Three protons and three neutrons in the 0f7/2 shell with an attraction in J = 1 pairs alone: bounds on the lowest T = 0 level

Three protons and three neutrons occupy one j = 7/2 orbit, a finite basis of 16 states. In MeV,
H = −n₁,
where n_J counts the pairs of angular momentum J = 0, …, 7 (isospin 1 for even J, 0 for odd). The lowest level thus has as many J = 1 pairs as its quantum numbers permit. Bound E, the lowest of the 90 levels with isospin T = 0 and any total spin I.

Bounds are rounded outwards (lower ones down, upper ones up). Gaps and percentages come from the printed numbers.

⟨H⟩ depends only on the mean n_J ≥ 0, so minimizing it under any conditions that every state obeys bounds E from below. There are 6·5/2 = 15 pairs, so E ≥ 15·(−1) = −15. Written as a sum over pairs, T² fixes Y = n₀ + n₂ + n₄ + n₆ at T(T + 1)/2 + 3·6·4/8 = 9. These sum rules give −6.00, at n₀ = 9 and n₁ = 6.

The square of the rank-k multipole operator (k = 1, …, 7) can't be negative. Recoupled into pairs, it is G_k = 6 + 2 Σ R_k(J) n_J ≥ 0, with R_k(J) = −8(−1)^J{7/2 7/2 J; 7/2 7/2 k} (a 6j symbol). The isovector one (k ≥ 1) is G′_k = 18 + 2 (Σ_(J even) − 3 Σ_(J odd)) R_k(J) n_J ≥ 0. The SO(5) quasi-spin Casimir gives n₀ = [(6 − v)(16 − v)/4 + t(t + 1)]/8 at seniority v and reduced isospin t. State counting allows (v, t) = (2, 0), (4, 1) and (6, 0), with n₀ = 7/4, 1 and 0, so n₀ ≤ 7/4.

Of these 15 inequalities the minimum violates six. Each step imposes the violated one that raises the bound most. Only the closest runners-up are named, and bounds come from the unrounded minima.
1. G′₇ = 18 − (12870 n₀ + 30030 n₁ + 6006 n₂ + 8190 n₃ + 910 n₄ + 630 n₅ + 30 n₆ + 6 n₇)/6435 is −28 there. Imposing G′₇ ≥ 0 gives E ≥ −3.85, at n₁ ≈ 3.85, n₆ = 9 and n₇ ≈ 2.15. In its place, G₁ (which was −23) would give no gain, G₃ (which was −19) would give no gain and G₅ (which was −13) would give no gain.
2. G₃ = 6 − (462 n₀ + 286 n₁ + 22 n₂ − 186 n₃ − 202 n₄ + 6 n₅ + 238 n₆ − 98 n₇)/231 is −7.1 there. Imposing G₃ ≥ 0 gives E ≥ −3.75, at n₁ ≈ 3.74, n₄ ≈ 3.65, n₆ ≈ 5.35 and n₇ ≈ 2.26. In its place, G′₂ (which was −13) would give −3.81.
3. G′₂ = 18 + (210 n₀ − 510 n₁ + 98 n₂ − 30 n₃ − 70 n₄ + 330 n₅ − 70 n₆ − 294 n₇)/105 is −12.5 there. Imposing G′₂ ≥ 0 gives E ≥ −3.69, at n₁ ≈ 3.685, n₄ ≈ 4.090, n₅ ≈ 2.083, n₆ ≈ 4.910 and n₇ ≈ 0.2323.
4. G₁ = 6 − (126 n₀ + 118 n₁ + 102 n₂ + 78 n₃ + 46 n₄ + 6 n₅ − 42 n₆ − 98 n₇)/63 is −0.45 there. Imposing G₁ ≥ 0 gives E ≥ −3.60, at n₁ = 18/5, n₄ ≈ 4.01, n₅ ≈ 2.05, n₆ ≈ 4.99 and n₇ = 9/26.
Now all 15 hold, and G′₇ is no longer tight. The linear program's multipliers give a certificate, in which no term after the first is negative in this sector. Using Σ n_J = 15,
H = −18/5 + (7/15) n₀ + (1/5) n₂ + (11/35) n₃ + (11/80) G₃ + (1/16) G′₂ + (3/16) G₁ + (7/30) (Y − 9) ≥ −18/5.
Leaving out one group at a time, the linear program falls to −4.46 without the G′_k and to −3.75 without the odd-rank G_k, and can spare seniority or the even-rank G_k.

Trial states in this sector bound E from above. The best T = 0 vector in 256 determinants (10 ms), with n_J ≈ 0.15, 2.36, 1.18, 0.99, 3.07, 1.39, 4.60, 1.25, gives E ≤ −2.36. The best vector's excess of 1.24 MeV over −3.60 comes from the certificate's terms (multiplier times value in the unrounded state), led by (11/35)·0.993 for n₃ (25%), (11/80)·1.90 for G₃ (21%), (1/5)·1.18 for n₂ (19%), (1/16)·3.40 for G′₂ (17%) and (3/16)·0.762 for G₁ (12%).

For O of the form a†a†a† (T1) or a†a†a (T2), the three-body terms of O†O + OO† ≥ 0 cancel, which leaves 37 matrix conditions on the n_J, of size ≤ 8. Step 4 violates 18, above all T2 at rank 1/2 and isospin 1/2. That one implies −46 n₀ − 95 n₁ + 5 n₂ + 211 n₃ + 98 n₄ − 35 n₅ − 49 n₆ + 41 n₇ ≥ 0, where step 4 has −251, and this cut alone gives −3.17. With all 37, a minimum (uncertified) has n_J ≈ 0.00, 2.62, 0.84, 1.08, 3.42, 1.59, 4.74, 0.71.
conditions | E ≥ | gap | time
sum rules | −6.00 | 196% | <1 ms
linear program | −3.60 | 67% | <1 ms
+ T1 | −3.50 | 61% | 20 ms
+ T2 | −2.63 | 15% | 40 ms
Gaps to the upper bound are shares of the 1.86 MeV of binding below −0.50, the mean energy of all T = 0 states. So −2.63 ≤ E ≤ −2.36 MeV, with the lower bound from the T2 row, whose own certificate isn't printed.

Adding ⟨H⟩ ≤ −2.36 and extremizing each n_J encloses its mean in the true lowest state.
J | linear program | + T1, T2
0 | 0.00 to 1.75 | 0.00 to 0.65
1 | 2.36 to 3.60 | 2.36 to 2.63
2 | 0.00 to 5.74 | 0.13 to 2.18
3 | 0.00 to 3.64 | 0.12 to 2.14
4 | 0.00 to 7.36 | 2.28 to 4.86
5 | 0.00 to 3.64 | 0.94 to 2.43
6 | 1.50 to 7.23 | 3.09 to 5.94
7 | 0.00 to 3.62 | 0.00 to 2.25
An average state of this isospin has n₁ = 0.5, so the lowest one has at least 4.7 times as many J = 1 pairs.